Nucleation of superconductivity in a film in a uniform magnetic field

The linearized Ginzburg–Landau operator H = −∂²/∂x² + (−i∂/∂y − A(x))² acts in the continuum strip, with ∂ψ/∂x = 0 at x = 0 and ψ = 0 at x = 2.5. The field B = A′ is 1 for 0 < x < 2.5, and A(0) = 0. Enclose E, the bottom of the spectrum.

Bounds are rounded outwards (lower ones down, upper ones up), and the least values of G and the parabolas' minima are rounded down. Gaps come from the printed numbers.

Here A = x. For ψ = e^(iky)f(x), the potential for f is (A − k)², with lowest level E(k).

From above, take f = 45 − 8x − 4x² on 0 < x < 2.5.
x | ∫f² | ∫f′² | ∫Af² | ∫A²f²
0 to 2.5 | 6625/3 | 2680/3 | 38125/24 | 145625/84
The best k is ⟨A⟩ ≈ 0.7193, with energy 0.4045 + 0.7850 − 0.5174, so E ≤ 0.673.

At k = 0.7, for any continuous F, expanding ∫(f′ + Ff)² ≥ 0 bounds E(k) by the least of G = F′ − F² + (A − 0.7)².
x | F | G | least
0 to 0.25 | 0.32x | 0.81 − 1.4x + 0.8976x² | 0.516
0.25 to 0.5 | −0.05 + 0.52x | 1.0075 − 1.348x + 0.7296x² | 0.515
0.5 to 0.75 | −0.11 + 0.64x | 1.1179 − 1.2592x + 0.5904x² | 0.505
0.75 to 1 | −0.17 + 0.72x | 1.1811 − 1.1552x + 0.4816x² | 0.507
1 to 1.25 | −0.21 + 0.76x | 1.2059 − 1.0808x + 0.4224x² | 0.514
1.25 to 1.5 | −0.21 + 0.76x | 1.2059 − 1.0808x + 0.4224x² | 0.514
1.5 to 1.75 | −0.21 + 0.76x | 1.2059 − 1.0808x + 0.4224x² | 0.535
1.75 to 2 | −0.07 + 0.68x | 1.1651 − 1.3048x + 0.5376x² | 0.528
2 to 2.25 | 0.33 + 0.48x | 0.8611 − 1.7168x + 0.7696x² | 0.505
2.25 to 2.5 | 1.14 + 0.12x | −0.6896 − 1.6736x + 0.9856x² | 0.534
The boundary term has the right sign, as F(0) = 0 ≥ 0, so E(0.7) ≥ 0.505, against an uncertified estimate of 0.640.

A ranges from 0 to 2.5, and beyond those k the potential only rises. In between, E(k) − k² is a minimum of functions linear in k, so it's concave and lies above its chords. Fine step potentials bound E(k) at each node:
k | E(k) ≥ | parabola below E back to the last node (rounded) | its minimum
0 | 1.009 | – | –
0.6 | 0.644 | k² − 1.2083k + 1.0090 | 0.644 at 0.6
0.7 | 0.639 | k² − 1.3500k + 1.0940 | 0.638 at 0.68
0.9 | 0.675 | k² − 1.4200k + 1.1430 | 0.638 at 0.71
2.5 | 2.872 | k² − 2.0269k + 1.6892 | 0.662 at 1.01
The weakest stretch, 0.6 to 0.7, gives E ≥ 0.638.

Finite elements at k = 0.682 give E ≤ 0.63966. Adding nodes where the bound is weakest, with each E(k) bounded to five places:
nodes | weakest k | lower | gap/max abs(B) | seconds
2 | 0.88 | 0.23 | 0.41 | 0.05
4 | 0.70 | 0.6348 | 0.0049 | 0.09
6 | 0.68 | 0.63954 | 1.2e-4 | 0.1
With 6 nodes, the parabolas stay above the unrounded upper bound outside [0.67, 0.7], so any minimizing k lies there.

At k = 0.682, ⟨x⟩ ≈ 0.68, ⟨(A − k)²⟩ ≈ 0.226 and E″ ≈ 1.5 (uncertified). The commutator bound H ≥ B ≥ 1 is false here, as it omits a boundary term.